Pairing of 34 active spin-½ atoms in shells of a 2:1 prolate trap: quasi-spin bounds

The model keeps seven levels at ε = 0, 1, 2, 3, 4, 5, 6 (in model units), with room for Ω = 1, 1, 3, 3, 6, 6, 10 time-reversed pairs. All 34 spin-½ atoms are paired (seniority 0). With p_j pairs in level j, and S₊ = Σ S_j₊ creating a pair in any state,
H = 2 p₂ + 4 p₃ + 6 p₄ + 8 p₅ + 10 p₆ + 12 p₇ − G S₊S₋, G = 0.1.
Bound the lowest energy E in this sector.

Bounds are rounded outwards (lower ones down, upper ones up), and the terms that go into them to the safe side. Gaps come from the printed numbers, unless stated otherwise.

The levels are quasi-spins 1/2, 1/2, 3/2, 3/2, 3, 3, 5, with S_j₊S_j₋ = p_j(Ω_j − p_j + 1). The Fermi sea p = (1, 1, 3, 3, 6, 3, 0) gives E ≤ 110 − 0.1·(1·1 + 1·1 + 3·1 + 3·1 + 6·1 + 3·4) = 107.4. The total quasi-spin is ≤ 15, so its Casimir gives S₊S₋ ≤ 17·14 = 238 and E ≥ 110 − 0.1·238 = 86.2. The state φ that attains 238 fills each level to 17/30, and has energy (17/30)·260 − 23.8 ≤ 123.54.

Pair vibrations (RPA). Close the lowest five levels, with 14 pairs and energy 80. Let b = S_j₋/√Ω_j above and S_j₊/√Ω_j below. Then b†b is at most the number of excitations and [b, b†] ≤ 1, so Bogoliubov's sum of squares for true bosons, if stable, still bounds H from below. Give the bosons the coupling 0.056, and bound the other 0.044 of G by the Casimir. The modes solve
1/z + 1/(z − 2) + 3/(z − 4) + 3/(z − 6) + 6/(z − 8) + 6/(10 − z) + 10/(12 − z) = 1/0.056.
At z = 9.203 the left side is at most 0.109 + 0.139 + 0.577 + 0.937 + 4.988 + 7.529 + 3.576 < 1/0.056, so this chemical potential is stable, and the roots below that are ≤ 0.053, 2.053, 4.167, 6.187 and 8.751. Their shifts from the closed levels give the zero-point energy, and the three extra pairs count at the chemical potential, so E ≥ 80 + 3·9.203 − (0.053 − 0) − (2.053 − 2) − (4.167 − 4) − (6.187 − 6) − (8.751 − 8) − 0.044·238 ≥ 95.92.

Two-level pieces. Write H as a sum of six pieces, each with one step of the spectrum and a share of G, so that E is at least the sum of their minima. With q pairs above level k, a piece is tridiagonal in q, for two quasi-spins that Perron–Frobenius makes maximal.
k | piece | quasi-spins | q | lowest ≥
1 | 2 q − 0.0001 S₊S₋ | 1/2, 29/2 | 16 to 17 | 31.977
2 | 2 q − 0.0001 S₊S₋ | 1, 14 | 15 to 17 | 29.978
3 | 2 q − 0.0001 S₊S₋ | 5/2, 25/2 | 12 to 17 | 23.982
4 | 2 q − 0.008 S₊S₋ | 4, 11 | 9 to 17 | 16.893
5 | 2 q − 0.0467 S₊S₋ | 7, 8 | 3 to 16 | 1.847
6 | 2 q − 0.045 S₊S₋ | 10, 5 | 0 to 10 | −4.352
Piece 1 has diagonal (31.9775, 33.9779) and off-diagonal −0.0001·(√221). Shifted by −31.977, its pivots are 0.000500, 2.0 > 0.
Piece 2 has diagonal (29.9788, 31.979, 33.9796) and off-diagonal −0.0001·(√416, √408). Shifted by −29.978, its pivots are 0.000800, 2.00, 4.0 > 0.
Piece 3 has diagonal (23.9827, 25.9823, 27.9823, 29.9827, 31.9835, 33.9847) and off-diagonal −0.0001·(√845, √1344, √1485, √1280, √765). Shifted by −23.982, its pivots are 0.000700, 1.99, 4.00, 6.00, 8.00, 10 > 0.
Summing all six, E ≥ 100.32.

Barta. No off-diagonal element of H is positive, so E is at least the least local energy Hψ/ψ of any ψ > 0. With the amplitude Π x_j^p_j on each placement of the 17 pairs, Hψ/ψ = Σ 2ε_j p_j − G[17 + (Σ p_j/x_j)(Σ (Ω_j − p_j) x_j)]. For x = 1, 0.829, 0.665, 0.539, 0.453, 0.239, 0.122, the five lowest of the 2,630 fillings p and the highest are
(1, 1, 3, 3, 6, 3, 0): 110 − 0.1·(17 + 38.081·1.937) ≥ 100.92
(1, 0, 0, 0, 0, 6, 10): 180 − 0.1·(17 + 108.072·7.159) ≥ 100.93
(0, 1, 0, 0, 0, 6, 10): 182 − 0.1·(17 + 108.279·7.33) ≥ 100.93
(0, 0, 1, 0, 0, 6, 10): 184 − 0.1·(17 + 108.576·7.494) ≥ 100.93
(1, 1, 3, 0, 0, 2, 10): 154 − 0.1·(17 + 97.053·5.291) ≥ 100.94
(0, 0, 0, 2, 6, 6, 3): 156 − 0.1·(17 + 66.651·5.217) ≥ 119.52
So E ≥ 100.92.

Cauchy–Schwarz. Here the hole ordering S₊S₋ = S₋S₊ + 4 does better. With weights w = 0.01, 0.012, 0.047, 0.068, 0.203, 0.287, 0.373 of sum 1, S₋S₊ ≤ Σ S_j₋S_j₊/w_j, so H ≥ Σ f_j(p_j) − 0.4 with convex f_j:
f₁ = −(0.1/0.01)(p + 1)(1 − p), increments 10.00
f₂ = 2 p − (0.1/0.012)(p + 1)(1 − p), increments 10.33
f₃ = 4 p − (0.1/0.047)(p + 1)(3 − p), increments 1.87, 6.13, 10.38
f₄ = 6 p − (0.1/0.068)(p + 1)(3 − p), increments 4.53, 7.47, 10.41
f₅ = 8 p − (0.1/0.203)(p + 1)(6 − p), increments 6.03, 7.01, 8.00, 8.99, 9.97, 10.96
f₆ = 10 p − (0.1/0.287)(p + 1)(6 − p), increments 8.61, 9.30, 10.00, 10.70, 11.39, 12.09
f₇ = 12 p − (0.1/0.373)(p + 1)(10 − p), increments 9.86, 10.39, 10.93, 11.46, …, 14.68
The 17 smallest increments end at 10.39 (next: 10.41) and give p = (1, 1, 3, 2, 5, 3, 2), so E ≥ 0 + 2 + 12 + 7.588 + 37.044 + 25.818 + 17.565 − 0.4 ≥ 101.61.

The projected BCS state (S₁₊ + 0.81 S₂₊ + 0.62 S₃₊ + 0.43 S₄₊ + 0.25 S₅₊ + 0.1 S₆₊ + 0.045 S₇₊)¹⁷|0⟩/17! has a squared norm of about 3.49×10⁻¹⁵, the t¹⁷ coefficient of (1 + t) (1 + 0.6561 t) (1 + 0.3844 t)³ (1 + 0.1849 t)³ (1 + 0.0625 t)⁶ (1 + 0.01 t)⁶ (1 + 0.002025 t)¹⁰. It has ⟨p⟩ ≈ 0.990, 0.985, 2.92, 2.84, 5.13, 2.76, 1.37 and, from unrounded values, Σ 2ε_j⟨p_j⟩ ≤ 115.7909 and ⟨S₊S₋⟩ ≥ 118.1715, so E ≤ 115.7909 − 0.1·118.1715 ≤ 103.974. Barta's least and greatest local energies Hψ/ψ for a converged ψ > 0 (2,630 components, 0.1 s) give 103.931 ≤ E ≤ 103.932, with ⟨p⟩ ≈ 0.989, 0.984, 2.92, 2.84, 5.13, 2.85, 1.29. That upper bound is a gain of 3.468 on the sea, of which this projected state misses 1.2%.

The column G = 0.1 gives the gap from each lower bound above to 103.932, as a share of that gain. The other two use their own gains, and retuned, unrounded bounds.
method | G = 0.025 | G = 0.1 | G = 0.4 | time
Casimir | 4825% | 511% | 57% | <1 ms
bosons | 207% | 231% | 39% | 0.2 s
two-level pieces | 829% | 104% | 6.9% | 0.4 s
Barta | 450% | 87% | 4.6% | 0.1 s
Cauchy–Schwarz | 531% | 67% | 37% | 0.2 s